Is there a gap in a qubit chain with the moves 001 ↔ 010 and 011 ↔ 110?

Each site of an infinite chain has the states |0⟩, |1⟩, and H = Σhᵢ, where hᵢ acts on 3 consecutive sites as P₁ + 3P₂ + P₃, with orthogonal projectors on
P₁: |001⟩ − |010⟩
P₂: |011⟩ + 3|110⟩
P₃: the span of |100⟩, |101⟩, |111⟩
Bound Δ, the infimum of the positive spectrum over all finite defects and domain walls between zero-energy states.

All bounds are rounded outwards (lower ones down, upper ones up). The percentage width comes from the printed bounds, as does the percentage after “at least”, which is rounded down.

The moves conserve the count N(1). Up to period 3, the repeating pattern on which no term acts is 0.

Upper bounds. H maps a finite defect in such patterns only to other shapes and positions of it, and any positive level among these is at least Δ (z is the Bloch phase per step, tried at ±1). A search of hundreds of defects for low levels gave this example:
- …000 1 000… only hops, in steps of 1. On it 2H = 4 − z − z⁻¹. At z = 1 this is 1.

On 4 sites, h₁+h₂ splits the strings on which it acts into connected classes:
0001 0010 0100: [[1,−1,0], [−1,2,−1], [0,−1,3]]/2, characteristic polynomial (x − 1)(4x² − 8x + 1), eigenvalues (2 − √3)/2, 1, (2 + √3)/2
0011 0101 0110 1100: [[8,−5,9,0], [−5,15,0,0], [9,0,30,9], [0,0,9,37]]/10, characteristic polynomial 50x⁴ − 450x³ + 1292x² − 1291x + 264, eigenvalues 0.271, 1.65, 2.69, 4.40
0111 1101 (and 1 more with this spectrum): [[13,9], [9,37]]/10, eigenvalues 1, 4
1000: 1
1001 1010: [[3,−1], [−1,3]]/2, eigenvalues 1, 2
1111: 2

On 5 sites, h₁+h₂+h₃ has these lowest classes:
00001 00010 00100 01000: [[1,−1,0,0], [−1,2,−1,0], [0,−1,4,−1], [0,0,−1,3]]/2, characteristic polynomial (x − 1)(2x³ − 8x² + 8x − 1), eigenvalues 0.145, 1, 1.40, 2.45
00011 00101 00110 01001 01010 01100 11000: [[8,−5,9,0,0,0,0], [−5,20,0,−5,0,0,0], [9,0,35,0,−5,9,0], [0,−5,0,20,−5,0,0], [0,0,−5,−5,20,0,0], [0,0,9,0,0,40,9], [0,0,0,0,0,9,37]]/10, eigenvalues 0.348, 1.26, 2.09, 2.52, …
00111 01011 01101 01110 11001 11010: [[18,−5,9,0,0,0], [−5,18,0,9,0,0], [9,0,40,0,9,0], [0,9,0,40,0,9], [0,0,9,0,42,−5], [0,0,0,9,−5,42]]/10, characteristic polynomial (x − 1)(10x − 31)(10x − 49)(100x³ − 1100x² + 3719x − 3757), eigenvalues 1, 1.86, 31/10, 3.73, …
10000: 1
10001 10010 10100: [[3,−1,0], [−1,4,−1], [0,−1,5]]/2, characteristic polynomial (x − 2)(4x² − 16x + 13), eigenvalues (4 − √3)/2, 2, (4 + √3)/2
10011 10101 10110 11100: [[18,−5,9,0], [−5,25,0,0], [9,0,40,9], [0,0,9,47]]/10, characteristic polynomial 50x⁴ − 650x³ + 2942x² − 5425x + 3347, eigenvalues 1.27, 2.65, 3.69, 5.40

A short certificate, checked exactly, is M = 0.95{h₁,h₂} + 0.05{h₂,h₃} + {h₁,h₃} + ΣᵢΣ_P aᵢ(P) g(P) Pᵢ ≥ 0, where h = Σg(P) P:
projector | g | a₁, a₂, a₃ | g − Σa
P₁ | 1 | −0.3, 0.4, 0.14 | 0.76
P₂ | 3 | −0.8, 1.3, 1.74 | 0.76
P₃ | 1 | 0.01, −0.2, 0.43 | 0.76
The anticommutators have total weight 1 at each distance up to 2, as in H², and farther terms commute and have products ≥ 0. So the translates of M add up to at most H² − 0.76H, and Δ ≥ 0.76.

Lower bounds. Let εₘ be the least nonzero level of m consecutive terms with open ends. Terms more than 2 apart commute, so their products are ≥ 0, and ‖h‖ ≤ 3. Squaring the block and adding its translates, as Knabe did, then gives Δ ≥ (mεₘ − 2² × 3)/(m − 2), which no length below makes positive. More flexibly, a semidefinite program makes Σᵢⱼhᵢhⱼ/(m − |i − j|) − γΣhᵢ/m + Y⊗1 − 1⊗Y ≥ 0 on the block, where Y acts on the excited states of m − 1 terms, within each class of strings that they connect. Over all translates Y cancels and only distant products are missing, so H² ≥ γH and Δ ≥ γ.
m | largest matrix | εₘ ≥ | in the class of | unknowns in Y | γ | seconds
3 | 7 | 0.1453 | 00001 | 27 | 0.999999 | 0.07
4 | 13 | 0.1463 | 000001 | – | not run | 0.01
5 | 24 | 0.1464 | 0000001 | – | not run | 0.02
6 | 46 | 0.1464 | 00000001 | – | not run | 0.03
7 | 86 | 0.1464 | 000000001 | – | not run | 0.05
8 | 166 | 0.1464 | 0000000001 | – | not run | 0.1
9 | 314 | 0.1464 | 00000000001 | – | not run | 0.3

What mattered at m = 3. Each version of that inequality is limited by a worst block state (uncertified), whose products at distance 0, 1, … add up to about the best γ, in units of its energy. With Y = 0 it has 2, 60, 38% of its energy on successive terms, whereas Y forces equal shares.
version | % of its energy in the leading parts of h | products by distance | γ
Y = 0 | P₁: 82, P₃: 18 | 1.000, −1.336, 0.191 | none
full | P₃: 100 | 1.000, ≈0, ≈0 | 0.999999

So 0.999999 ≤ Δ ≤ 1, a width of under 0.001% of the upper bound. The level ε₉ ≤ 0.1465, with ≈0, ≈0, ≈0, ≈0, ≈0, <1, 5, 57, 38% of its energy on successive terms, lies at least 85% below Δ: the ends put it inside the bulk gap.